Bounds on ground-state correlations in the Kondo lattice model on the dimerized chain at n = 1

Spin-½ electrons move on an infinite one-dimensional lattice with sites A and B in each cell. Each site i also has a localized spin ½, labelled i′. Each cell's bonds, with the far end's cell offset in brackets, are of two types:
  α (strong): A–B, with t = 1
  β (weak): B–A(1), with t = 0.8
Each site has two bonds.

  H = −Σ_bonds t T_ij + Σ_sites J_K S_i·S_i′,

with T_ij = Σ_σ (c†_iσ c_jσ + h.c.), q_i = n_i − 1 and S_i the spin at i. Here J_K = 0.5. There is n = 1 electron per site, and e is the ground-state energy per site. What can be proved about ⟨S(A0)·S(A0′)⟩ and ⟨T(B0,A1)⟩ and about other local means, in any ground state averaged over the translations and point symmetries of H? Sites are named by position, so B1 is site B of cell 1.

Bounds and proved ranges are rounded outwards (lower ends down, upper ends up). Percentages and ratios come from the printed numbers.

Averaging also over spin rotations and the particle–hole symmetry changes none of the means bounded here. The state's expectation values (moments) have the given density, and obey four more kinds of constraint. Minimizing and maximizing a mean over all symmetric moments that do so is a semidefinite program, whose dual certifies the range.

Positivity: ⟨O†O⟩ ≥ 0 for every O on one bond, and for all linear combinations of the following. Operators are taken from windows: those of radius 0 to 3, counted in bonds, around the site A0 hold 1, 3, 5 and 7 sites. The largest supplies c_i; {b_i, S_i′ c_i}. That of radius 2 supplies S_i; {n_i, n_i², S_i S_i′}; c_i c_i; c†_i c_j; c_i c_j; q_i c_j; S_i c_j; c†_i c_j c_j; S_i S_j; c†_i c_j c_k; q_i c_l. Here a pair i, j is a bond; a triple i, j, k is any three connected sites; l is two bonds from i; b_iσ = (2n_i,−σ − 1)c_iσ. Adjoints and all spin components are included, and an index may be primed. These involve 823 moments and give e ≥ −1.2178.

Energy: a ground state lies below every trial state. Uncorrelated sites, filled at random so as to minimize just the on-site terms, have energy −0.375. A Fermi sea among frozen local spins (hardly any net spin) gives e ≤ −1.1774. Matrix-product states of bond dimension 16, 40 and 100 give e ≤ −1.1863, −1.1934 and −1.1941. So the moments' energy is held below −1.1941.

Stationarity: ⟨[H, O]⟩ = 0 for every number-conserving O. A search among O of low degree gave 24 independent equations with no new moments, raising the bound to −1.2175.

Stability: the state is a ground state of H − μN for some chemical potential μ, so ⟨O†[H − μN, O]⟩ ≥ 0. This is imposed for linear combinations of one-site operators from the window of radius 2. Particle–hole symmetry allows μ = 0, so they may add or remove particles. For Hermitian O it is the sum rule ⟨[O, [H, O]]⟩ ≥ 0:
  O = q(A1) gives ⟨T(A1,B1)⟩ + 0.8⟨T(B0,A1)⟩ ≥ 0;
  O = Sᶻ(A1) gives −(1/3)⟨S(A1)·S(A1′)⟩ + 0.25⟨T(A1,B1)⟩ + 0.2⟨T(B0,A1)⟩ ≥ 0.

The table has the proved ranges as constraints are added, and then as some are weakened again.
constraints | ⟨S(A0)·S(A0′)⟩ | ⟨T(B0,A1)⟩ | seconds
single bonds and energy | −0.589 to 0.197 | 0.409 to 2.000 | 0.1
positivity and energy | −0.262 to −0.010 | 0.646 to 1.367 | 2
+ stationarity | −0.210 to −0.016 | 0.771 to 1.160 | 2
+ stability | −0.209 to −0.042 | 0.771 to 1.159 | 3
all four, with the mean-field ceiling −1.1774 | −0.233 to −0.041 | 0.660 to 1.232 | 3
no energy ceiling | −0.250 to −0.040 | 0.581 to 1.336 | 3
no energy ceiling and no stability | −0.502 to 0.250 | −1.633 to 1.635 | 2
For ⟨S(A0)·S(A0′)⟩, stationarity narrows the range by 23%, and stability then narrows it by 14%. With no ceiling it is 1.3 times as wide, and there stability cuts 72% of the range. For ⟨T(B0,A1)⟩, stationarity narrows the range by 46%. With no ceiling it is 1.9 times as wide, and there stability cuts 77% of the range.

With all constraints, and P_ij = c†_i↑ c†_i↓ c_j↓ c_j↑ + h.c., the proved ranges are these, beside uncertified values.
mean | bonds apart | proved range | best trial state | mean field
⟨q(A0)²⟩ | 0 | 0.428 to 0.515 | 0.472 | 0.489
⟨T(B0,A1)⟩ | 1 | 0.771 to 1.159 | 0.872 | 0.903
⟨T(A0,B0)⟩ | 1 | 1.299 to 1.638 | 1.569 | 1.594
⟨T(B0,A2)⟩ | 3 | −0.523 to 0.012 | −0.179 | −0.208
⟨S(A0)·S(A0′)⟩ | 0 | −0.209 to −0.042 | −0.122 | −0.038
⟨S(B0′)·S(A1′)⟩ | 1 | −0.741 to 0.250 | −0.198 | −0.250
⟨S(A0)·S(B0)⟩ | 1 | −0.271 to −0.154 | −0.243 | −0.244
⟨S(B0)·S(A1)⟩ | 1 | −0.155 to −0.039 | −0.078 | −0.082
⟨S(A0′)·S(B0′)⟩ | 1 | −0.735 to 0.249 | −0.606 | −0.250
⟨S(A0′)·S(A1′)⟩ | 2 | −0.734 to 0.250 | 0.159 | 0.250
⟨S(A0)·S(A1)⟩ | 2 | −0.045 to 0.059 | 0.008 | 0.006
⟨q(A0) q(B0)⟩ | 1 | −0.352 to −0.194 | −0.310 | −0.318
⟨q(B0) q(A1)⟩ | 1 | −0.195 to −0.047 | −0.096 | −0.102
⟨q(A0) q(A1)⟩ | 2 | −0.051 to 0.045 | −0.005 | −0.002
⟨P(B0,A1)⟩ | 1 | 0.041 to 0.194 | 0.096 | 0.102
⟨P(A0,B0)⟩ | 1 | 0.195 to 0.352 | 0.310 | 0.318

The sign of the spin correlation is antiferromagnetic for ⟨S(A0)·S(A0′)⟩, ⟨S(A0)·S(B0)⟩ and ⟨S(B0)·S(A1)⟩, and left open for ⟨S(B0′)·S(A1′)⟩, ⟨S(A0′)·S(B0′)⟩, ⟨S(A0′)·S(A1′)⟩ and ⟨S(A0)·S(A1)⟩. The ranges prove, for instance, ⟨T(A0,B0)⟩ > ⟨T(B0,A1)⟩ and ⟨P(A0,B0)⟩ > ⟨P(B0,A1)⟩. They exclude the mean-field value of ⟨S(A0)·S(A0′)⟩. The energy itself is known to 2.9% of the 0.8191 gained over the uncorrelated sites: −1.2175 ≤ e ≤ −1.1941.